Borromean windows of AAAAB and its parts, in soft-core wells

Particles move in the three-dimensional continuum at zero total momentum, with H = Σkᵢpᵢ² + gΣxᵢⱼ v(rᵢⱼ), p = −i∇ and v(r) = 1.5 exp(−(r/0.7)²) − exp(−r²). Here k = ħ²/2m is 1 for A and 1/10 for B, and x is 1.8 for AA and 1 for AB. Like particles are bosons. For AAA, AAB, AAAA, AAAB and AAAAB, numbered as written, bound the critical g above which H has negative spectrum. Which can be bound while none of their parts is?

Bounds are rounded outwards (lower ones down, upper ones up), which can only narrow a proved window. The table's ratios come from the printed bounds, and are also rounded outwards.

Counting nodes at zero energy shows that p² + gv first binds at g₀ ∈ [7.2314, 7.2315]. So a pair binds at g₀(kᵢ + kⱼ)/x, which is in [8.034, 8.035] for AA and [7.954, 7.955] for AB.
If the kinetic energy T is at least Σaᵢⱼpᵢⱼ², with each pᵢⱼ conjugate to rᵢⱼ, then H ≥ 0 for g ≤ g₀ min(a/x). The naive shares (kᵢ + kⱼ)/(number of bodies − 1) drop each pair's overall motion, and Hall and Post's (kᵢ + kⱼ)(mᵢ + mⱼ)/Σm do not. Better still, take a simplex with squared edges Dᵢⱼ, put (Dⱼₗ − Dᵢₗ)/2Dᵢⱼ of each spectator's pₗ into pᵢⱼ, match T whenever pᵢ = −pⱼ and the rest vanish, and tune D until a is nearly proportional to x. Shares and their equations are exact rationals, used unrounded, and decimals of a/x are rounded down. In the other direction, a trial state has negative energy above g = ⟨T⟩/⟨−Σxv⟩.

AAA. For AA, the naive a/x = 5/9 gives 4.017, and Hall and Post's 20/27 gives 5.356.

AAB. For AA and AB, the naive a/x = (5/9, 11/20) gives 3.977, and Hall and Post's (5/27, 1.008) gives only 1.339. Edges D₁₂ = 24 and D₁₃ = 17 give p₁₂ = (p₁ − p₂)/2 and p₁₃ = (p₁ − p₃)/2 − (7/34)p₂. Matching needs
a₁₂ + (288/289) a₁₃ = 2
(1/4) a₁₂ + (314/289) a₁₃ = 11/10
so T = (778/605) p₁₂² + (867/1210) (p₁₃² + p₂₃²). Now a/x ≥ (0.7144, 0.7165), and nothing binds up to 5.166.

AAAA. For AA, the naive a/x = 10/27 gives 2.678, and Hall and Post's 5/9 gives 4.017.

AAAB. For AA and AB, the naive a/x = (10/27, 11/30) gives 2.651, and Hall and Post's (0.1709, 0.9307) gives only 1.235. Edges D₁₂ = 36 and D₁₄ = 25 give p₁₂ = (p₁ − p₂)/2 and p₁₄ = (p₁ − p₄)/2 − (11/50)(p₂ + p₃). Matching needs
(3/2) a₁₂ + (648/625) a₁₄ = 2
(1/2) a₁₂ + (723/625) a₁₄ = 11/10
so T = (188/195) (p₁₂² + p₁₃² + p₂₃²) + (125/234) (p₁₄² + p₂₄² + p₃₄²). Now a/x ≥ (0.5356, 0.5341), and nothing binds up to 3.862.

AAAAB. For AA and AB, the naive a/x = (5/18, 11/40) gives 1.988, and Hall and Post's (0.1587, 0.8642) gives only 1.147. Edges D₁₂ = 19 and D₁₅ = 13 give p₁₂ = (p₁ − p₂)/2 and p₁₅ = (p₁ − p₅)/2 − (3/13)(p₂ + p₃ + p₄). Matching needs
2 a₁₂ + 1.0680 a₁₅ ≈ 2
(3/4) a₁₂ + 1.2175 a₁₅ ≈ 1.1
so T ≈ 0.7712 (p₁₂² + p₁₃² + p₁₄² + p₂₃² + p₂₄² + p₃₄²) + 0.4284 (p₁₅² + p₂₅² + p₃₅² + p₄₅²). Now a/x ≥ (0.4284, 0.4284), and nothing binds up to 3.097.

Sums of correlated Gaussians (their number and time in brackets) give upper bounds. The last column is the critical g relative to the g at which one of the cluster's pairs first binds, so it is at most 1.
cluster | critical g ≥ | ≤, small basis | ≤, large basis | ratio
AAA | 5.356 | 6.435 (8, 0.3 s) | 6.399 (32, 3.9 s) | [0.666, 0.797]
AAB | 5.166 | 6.284 (8, 0.2 s) | 6.208 (32, 1.9 s) | [0.649, 0.781]
AAAA | 4.017 | 5.121 (6, 1.0 s) | 5.098 (28, 23 s) | [0.499, 0.635]
AAAB | 3.862 | 5.015 (6, 0.3 s) | 4.926 (28, 6.7 s) | [0.485, 0.620]
AAAAB | 3.097 | 4.087 (6, 2.7 s) | 4.062 (28, 54 s) | [0.389, 0.511]
AAA is bound with no bound part for 6.399 < g ≤ 8.034. AAB is bound with no bound part for 6.208 < g ≤ 7.954. AAAA is bound with no bound part for 5.098 < g ≤ 5.356. AAAB is bound with no bound part for 4.926 < g ≤ 5.166. AAAAB has negative spectrum before any pair does, but AAAB is only excluded up to 3.862, so which of them binds first is undecided.